Thermal magnetization of the spin-½ Heisenberg antiferromagnet in a field on the chain with third neighbours at T = 8

The infinite chain with third neighbours has a site at each integer. Sites that differ by 1 share a bond of type 1, and those that differ by 3 share a bond of type 2. Each site has Pauli matrices σ = (X, Y, Z), and H is the sum of σᵢ·σⱼ over bonds of type 1, (1/2) σᵢ·σⱼ over bonds of type 2 and −4 Zᵢ over sites. Bound ⟨Z₁⟩, where spin 1 is on the site at 0, in any equilibrium state at temperature T = 8 that has all of H's symmetries.

Bounds are rounded outwards (lower ones down, upper ones up), unless marked "about". Gaps come from the printed numbers.

In equilibrium no local operator a can lower the free energy, which gives the energy–entropy balance ⟨a†[H,a]⟩/T ≥ ⟨a†a⟩ ln(⟨a†a⟩/⟨aa†⟩). The right side is convex, and so at least its tangent (1 + t)⟨a†a⟩ − c⟨aa†⟩ whenever c ≥ eᵗ.

Let spins 2, 3, 4, 5, 6, 7 and 8 be those at positions 1, −1, 3, −3, 2, 4 and −2. Then [H, X₁] = −2iZ₁Y₂ − 2iZ₁Y₃ + 2iY₁Z₂ + 2iY₁Z₃ − iZ₁Y₄ − iZ₁Y₅ + iY₁Z₄ + iY₁Z₅ − 8iY₁ and [H, Z₁] = −2iY₁X₂ − 2iY₁X₃ + 2iX₁Y₂ + 2iX₁Y₃ − iY₁X₄ − iY₁X₅ + iX₁Y₄ + iX₁Y₅, and so on. Symmetry, with complex conjugation, reduces the averages needed below to m₁ = ⟨Z₁⟩, m₂ = ⟨X₁X₂⟩, m₃ = ⟨Z₁Z₂⟩, m₄ = ⟨X₁X₄⟩ and m₅ = ⟨Z₁Z₄⟩. Each inequality is scaled to whole numbers.

For a lower bound:
a = X₂ + iY₂ has ⟨a†a⟩ = 2 − 2m₁, ⟨aa†⟩ = 2 + 2m₁ and ⟨a†[H,a]⟩ = −16 + 28m₁ − 8m₂ − 8m₃ − 4m₄ − 4m₅, and with t = 1/8, c = 17/15 gives −119 + 481m₁ − 60m₂ − 60m₃ − 30m₄ − 30m₅ ≥ 0.
As no m exceeds 1 in size, m₁ ≥ −61/481, about −0.127.

For an upper bound:
a = X₂ − iY₂ has ⟨a†a⟩ = 2 + 2m₁, ⟨aa†⟩ = 2 − 2m₁ and ⟨a†[H,a]⟩ = 16 + 4m₁ − 8m₂ − 8m₃ − 4m₄ − 4m₅, and with t = 1, c = 11/4 gives 7 − 18m₁ − 2m₂ − 2m₃ − m₄ − m₅ ≥ 0.
The positive operator (1 + X₁X₃)(1 + Y₁Y₃) gives 1 + 2m₂ − m₃ ≥ 0.
The positive operator (1 − Z₃)(1 − Z₁) gives 1 − 2m₁ + m₃ ≥ 0.
The positive operator (1 − Z₄)(1 − Z₁) gives 1 − 2m₁ + m₅ ≥ 0.
Added with weights 1, 1, 3, 1, these make 12 − 26m₁ − m₄ ≥ 0. As no m exceeds 1 in size, m₁ ≤ 1/2.

Imposing this for every a on k connected sites, at 12 equally spaced t up to ±1.375, with stationarity and positive density matrices on k + 1 sites, is a semidefinite program. Gaps are relative to a 14-site cluster's uncertified 0.33.
k | shapes of k sites | unknown averages | m₁ ≥ | m₁ ≤ | gap | time
1 | 1 | 5 | −0.082 | 0.480 | 170% | 0.2 s
2 | 2 | 25 | 0.261 | 0.385 | 38% | 0.3 s
3 | 4 | 171 | 0.292 | 0.371 | 24% | 10 s

At k = 3, the range is [−1.000, 1.000] without the balance inequalities, [0.292, 0.583] with only the negative t, [0.238, 0.371] with only the positive t, and [0.284, 0.375] with four t up to ±1.125. Leaving out stationarity changes neither end by as much as 0.001. At other temperatures, with the t spaced to suit, it is [0.110, 0.117] at T = 32, [0.193, 0.216] at T = 16, [0.340, 0.556] at T = 4 and [0.280, 0.696] at T = 2.